Positive operators on three qubits: is (A + B)² ≥ A²?

X, Y, Z are Pauli matrices, and a string is a product of them. Show that A and B are nonnegative, and decide whether (A + B)² ≥ A², as it would be for numbers.
  (a) A = 4 + 2Z₂ + 2Z₁Z₃; B = 5 − 2Z₁ + 3X₁X₂ + Z₁Z₂
  (b) A = 8 − 4Z₂ + 4Z₁Z₃; B = 8 − Z₁ + 3X₁X₂ − 4Z₁Z₂
  (c) A = 5 + 4Z₂ − Z₁Z₃; B = 6 − 4Z₁ + 3X₁X₂ − Z₁Z₂
  (d) A = 5 + 2Z₂ + 2Z₁Z₃; B = 8 + 4Z₁ + 3X₁X₂ − 3Z₁Z₂

Bounds are rounded outwards (lower ones down, upper ones up).

(a) A sum Σ aP of mutually anticommuting strings squares to Σ a², so it is at least −√(Σ a²). Splitting the terms into such groups,
  2Z₂ + 2Z₁Z₃ ≥ −4 (term by term)
and A ≥ 0. Likewise
  −2Z₁ + 3X₁X₂ ≥ −√(4 + 9) = −√13
  Z₁Z₂ ≥ −1
and B ≥ 4 − √13 ≥ 0.39. If A and B commuted, that would settle it. But AB − BA = 12iX₁Y₂ + 12iY₁X₂Z₃.

Anticommuting pairs drop out of the symmetric product: AB + BA = 40 − 12Z₁ + 20Z₂ − 8Z₃ + 4Z₂Z₃ + 20Z₁Z₃ + 24X₁X₂, and B² = 39 − 4Z₂ − 20Z₁ − 6Y₁Y₂ + 30X₁X₂ + 10Z₁Z₂. The question is whether M = (A + B)² − A² = AB + BA + B² = 79 + 2H is nonnegative, where H = −16Z₁ + 8Z₂ − 4Z₃ + 2Z₂Z₃ + 10Z₁Z₃ + 27X₁X₂ − 3Y₁Y₂ + 5Z₁Z₂.

Take the state (unnormalized, with Z = 1 on ↑):
  3|↑↓↓⟩ − |↓↑↓⟩ on sites 1, 2 and 3, with ⟨Z₁⟩ = ⟨Z₂Z₃⟩ = 4/5, ⟨Z₂⟩ = ⟨Z₁Z₃⟩ = −4/5, ⟨Z₃⟩ = ⟨Z₁Z₂⟩ = −1, ⟨X₁X₂⟩ = ⟨Y₁Y₂⟩ = −3/5
This gives ⟨H⟩ = −16·(4/5) + 8·(−4/5) − 4·(−1) + 2·(4/5) + 10·(−4/5) + 27·(−3/5) − 3·(−3/5) + 5·(−1) = −41. Then ⟨M⟩ = 79 + 2·(−41) = −3, so the inequality is false. M's least eigenvalue (uncertified) is about −3.000.

(b) Grouping the terms,
  −4Z₂ + 4Z₁Z₃ ≥ −8 (term by term)
and A ≥ 0. Likewise
  −Z₁ + 3X₁X₂ ≥ −√(1 + 9) = −√10
  −4Z₁Z₂ ≥ −4
and B ≥ 4 − √10 ≥ 0.83. But AB − BA = −24iX₁Y₂ + 24iY₁X₂Z₃.

Now AB + BA = 128 − 56Z₁Z₂ + 16Z₁ − 64Z₂ − 8Z₃ − 32Z₂Z₃ + 64Z₁Z₃ + 48X₁X₂, and B² = 90 + 8Z₂ − 16Z₁ + 24Y₁Y₂ + 48X₁X₂ − 64Z₁Z₂. The question is whether M = AB + BA + B² = 218 + 8H is nonnegative, where H = −15Z₁Z₂ − 7Z₂ − Z₃ − 4Z₂Z₃ + 8Z₁Z₃ + 12X₁X₂ + 3Y₁Y₂.

Take the state:
  3|↑↑↓⟩ − |↓↓↓⟩ on sites 1, 2 and 3, with ⟨Z₂⟩ = 4/5, ⟨Z₃⟩ = −1, ⟨X₁X₂⟩ = −3/5, ⟨Y₁Y₂⟩ = 3/5, ⟨Z₁Z₂⟩ = 1, ⟨Z₁Z₃⟩ = ⟨Z₂Z₃⟩ = −4/5
This gives ⟨H⟩ = −15 − 7·(4/5) + 1 − 4·(−4/5) + 8·(−4/5) + 12·(−3/5) + 3·(3/5) = −141/5 = −28.2. Then ⟨M⟩ = 218 + 8·(−28.2) = −7.6, so the inequality is false. M's least eigenvalue is about −7.701.

(c) Grouping the terms,
  4Z₂ − Z₁Z₃ ≥ −5 (term by term)
and A ≥ 0. Likewise
  −4Z₁ + 3X₁X₂ ≥ −√(16 + 9) = −5
  −Z₁Z₂ ≥ −1
and B ≥ 0. But AB − BA = 24iX₁Y₂ − 6iY₁X₂Z₃.

Now AB + BA = 60 − 42Z₁Z₂ − 48Z₁ + 48Z₂ + 8Z₃ + 2Z₂Z₃ − 12Z₁Z₃ + 30X₁X₂, and B² = 62 + 8Z₂ − 48Z₁ + 6Y₁Y₂ + 36X₁X₂ − 12Z₁Z₂. The question is whether M = AB + BA + B² = 122 + 2H is nonnegative, where H = −27Z₁Z₂ − 48Z₁ + 28Z₂ + 4Z₃ + Z₂Z₃ − 6Z₁Z₃ + 33X₁X₂ + 3Y₁Y₂.

Take the state:
  3|↑↑↓⟩ − 2|↓↓↓⟩ on sites 1, 2 and 3, with ⟨Z₁⟩ = ⟨Z₂⟩ = 5/13, ⟨Z₃⟩ = −1, ⟨X₁X₂⟩ = −12/13, ⟨Y₁Y₂⟩ = 12/13, ⟨Z₁Z₂⟩ = 1, ⟨Z₁Z₃⟩ = ⟨Z₂Z₃⟩ = −5/13
This gives ⟨H⟩ = −27 − 48·(5/13) + 28·(5/13) + 4·(−1) − 5/13 − 6·(−5/13) + 33·(−12/13) + 3·(12/13) = −838/13 ≤ −64.4615. Then ⟨M⟩ = 122 + 2·(−838/13) = −90/13 ≤ −6.9230, so the inequality is false. M's least eigenvalue is about −7.082.

(d) Grouping the terms,
  2Z₂ + 2Z₁Z₃ ≥ −4 (term by term)
and A ≥ 1. Likewise
  4Z₁ + 3X₁X₂ ≥ −√(16 + 9) = −5
  −3Z₁Z₂ ≥ −3
and B ≥ 0. But AB − BA = 12iX₁Y₂ + 12iY₁X₂Z₃.

Now AB + BA = 80 − 14Z₁Z₂ + 28Z₁ + 32Z₂ + 16Z₃ − 12Z₂Z₃ + 32Z₁Z₃ + 30X₁X₂, and B² = 98 − 24Z₂ + 64Z₁ + 18Y₁Y₂ + 48X₁X₂ − 48Z₁Z₂. The question is whether M = AB + BA + B² = 178 + 2H is nonnegative, where H = −31Z₁Z₂ + 46Z₁ + 4Z₂ + 8Z₃ − 6Z₂Z₃ + 16Z₁Z₃ + 39X₁X₂ + 9Y₁Y₂.

Take the state:
  |↑↑↑⟩ − 4|↓↓↑⟩ on sites 1, 2 and 3, with ⟨Z₁⟩ = ⟨Z₂⟩ = ⟨Z₁Z₃⟩ = ⟨Z₂Z₃⟩ = −15/17, ⟨Z₃⟩ = ⟨Z₁Z₂⟩ = 1, ⟨X₁X₂⟩ = −8/17, ⟨Y₁Y₂⟩ = 8/17
This gives ⟨H⟩ = −31 + 46·(−15/17) + 4·(−15/17) + 8 − 6·(−15/17) + 16·(−15/17) + 39·(−8/17) + 9·(8/17) = −1531/17 ≤ −90.0588. Then ⟨M⟩ = 178 + 2·(−1531/17) = −36/17 ≤ −2.1176, so the inequality is false. M's least eigenvalue is about −2.164.